Ground state of a quantum tree with six Dirichlet ends

The wires are AD, DF, GJ, JL, KN, CO, DO, JO of length 1; AB, AC, CE, FG, FH, HI, IK, KM, GO, HO, IO of length 2. On each, the Hamiltonian is −d²/dx². At an end marked O, ψ = 0. At the vertices A to N, ψ is continuous and its outgoing slopes add up to zero. Bound the lowest level λ₁.

Bounds are rounded outwards (lower ones down, upper ones up), and the tabulated energies are rounded up. Gaps come from the printed bounds.

The total length is 30, and cutting AB, CE, IK, JL, KM or KN would isolate a part from O, so rearrangement onto an interval with one free end gives λ₁ ≥ π²/3600 ≥ 0.00274.

The torsion function w solves −w″ = 1. Its vertex values, named after the vertices, obey Σ(own − neighbour's)/ℓ = Σℓ/2, summed over a vertex's wires, of lengths ℓ:

4A − B − C − 2D = 5
−A + B = 2
−A + 4C − E = 5
−2A + 6D − 2F = 3
−C + E = 2
−2D + 4F − G − H = 5
−F + 4G − 2J = 5
−F + 3H − I = 6
−H + 3I − K = 6
−2G + 6J − 2L = 3
−I + 4K − M − 2N = 5
−2J + 2L = 1
−K + M = 2
−2K + 2N = 1

So (A, B, C, D, E, F, G, H, I, J, K, L, M, N) = (4845, 6129, 3113, 3464, 4397, 4584, 3026, 5172, 7080, 2155, 12216, 2476, 13500, 12537)/642.

wire | ℓ | w, with x from the first end | maximum | ∫w | ∫w²
AB | 2 | 1615/214 + 2x − x²/2 | 9.547 at B | 17.760 | 158.4
AC | 2 | 1615/214 − 112x/321 − x²/2 | 7.547 at A | 13.062 | 86.6
AD | 1 | 1615/214 − 530x/321 − x²/2 | 7.547 at A | 6.555 | 43.3
CE | 2 | 3113/642 + 2x − x²/2 | 6.849 at E | 12.364 | 77.2
DF | 1 | 1732/321 + 1441x/642 − x²/2 | 7.140 at F | 6.351 | 40.6
FG | 2 | 764/107 − 137x/642 − x²/2 | 7.140 at F | 12.520 | 79.4
FH | 2 | 764/107 + 156x/107 − x²/2 | 8.203 at x = 156/107 | 15.863 | 126.0
GJ | 1 | 1513/321 − 275x/321 − x²/2 | 4.713 at G | 4.118 | 17.1
HI | 2 | 862/107 + 266x/107 − x²/2 | 11.03 at I | 19.751 | 196.6
IK | 2 | 1180/107 + 5x − x²/2 | 19.03 at K | 30.723 | 482.7
JL | 1 | 2155/642 + x − x²/2 | 3.857 at L | 3.690 | 13.6
KM | 2 | 2036/107 + 2x − x²/2 | 21.03 at M | 40.723 | 829.9
KN | 1 | 2036/107 + x − x²/2 | 19.53 at N | 19.361 | 374.9
CO | 1 | 3113/642 − 1396x/321 − x²/2 | 4.849 at C | 2.508 | 8.2
DO | 1 | 1732/321 − 3143x/642 − x²/2 | 5.396 at D | 2.781 | 10.2
GO | 2 | 1513/321 − 871x/642 − x²/2 | 4.713 at G | 5.380 | 18.2
HO | 2 | 862/107 − 324x/107 − x²/2 | 8.056 at H | 8.723 | 48.9
IO | 2 | 1180/107 − 483x/107 − x²/2 | 11.03 at I | 11.695 | 88.7
JO | 1 | 2155/642 − 917x/321 − x²/2 | 3.357 at J | 1.762 | 4.0

For a positive function, the least value of −w″/w is a lower bound (Barta), so λ₁ ≥ 1/max w ≥ 0.04755. As a trial state, w gives λ₁ ≤ ∫w/∫w² ≈ 235.69/2704.5, at most 0.08715.

Grounding one more vertex (ψ = 0 there) gives a lowest level of at most λ₂. The new torsion function peaks at 805/39 for A, 20.85 for B, 481/23 for C, 998/49 for D, 20.98 for E, 98/5 for F, 20.68 for G, 17 for H, 10 for I, 20.89 for J, 9.217 for K, 20.96 for L, 261/28 for M and 9.288 for N. With K grounded it has A = 2497/346, B = 3189/346, C = 4919/1038, D = 2572/519, E = 6995/1038, F = 1064/173, G = 2275/519, H = 918/173, I = 652/173, J = 3313/1038, L = 1916/519, M = 2, N = 1/2 and peaks at B, so Barta gives λ₂ ≥ 0.108.

The energy of w is 235.69/2704.5 ≈ 0.08715, and its variance is 30/2704.5 − 0.08715² ≈ 0.003498. Temple's bound is 0.08715 − 0.003498/(0.108 − 0.08715), which leaves nothing. Each further step solves −v″ = w and replaces w by v. The table gives its energy and variance, and Temple's bound both with λ₂ ≥ 0.108 and with λ₂ ≥ 0.164, which an exact count of levels proves.

step | upper | variance | lower, with 0.108 | with 0.164 | smaller gap/upper | time so far
1 | 0.08715 | 0.003498 | no bound | 0.04163 | 52% | <1 ms
2 | 0.06935 | 0.0003566 | 0.06012 | 0.06558 | 5.4% | 3 ms
3 | 0.066483 | 5.41×10⁻⁵ | 0.06517 | 0.06592 | 0.85% | 6 ms
4 | 0.0660306 | 8.5×10⁻⁶ | 0.065828 | 0.065943 | 0.13% | 9 ms

With the bound on λ₂ at 2.48 times the last energy, this converges slowly. On a wire of length ℓ, a solution of energy k² is fixed by its end values, which allows an exact count. The number of levels below k² is Σ⌊kℓ/π⌋ plus the number of negative Gaussian pivots of the vertex matrix with diagonal Σ cot kℓ and off-diagonals −1/sin kℓ.

Here every kℓ is below π, so only the pivots count.

k | pivots, A to N | count
0.2567 | 7.36, 1.21, 6.53, 7.95, 1.11, 5.35, 6.58, 4.45, 4.39, 9.01, 6.41, 2.09, 1.13, 0.00094 | 0
0.2568 | 7.35, 1.21, 6.53, 7.94, 1.11, 5.35, 6.58, 4.45, 4.39, 9.01, 6.41, 2.09, 1.13, −2.6×10⁻⁵ | 1

The count alone gives 0.065894 ≤ λ₁ ≤ 0.065947. The iteration's best lower bound is sharper, so in all 0.065943 ≤ λ₁ ≤ 0.065947.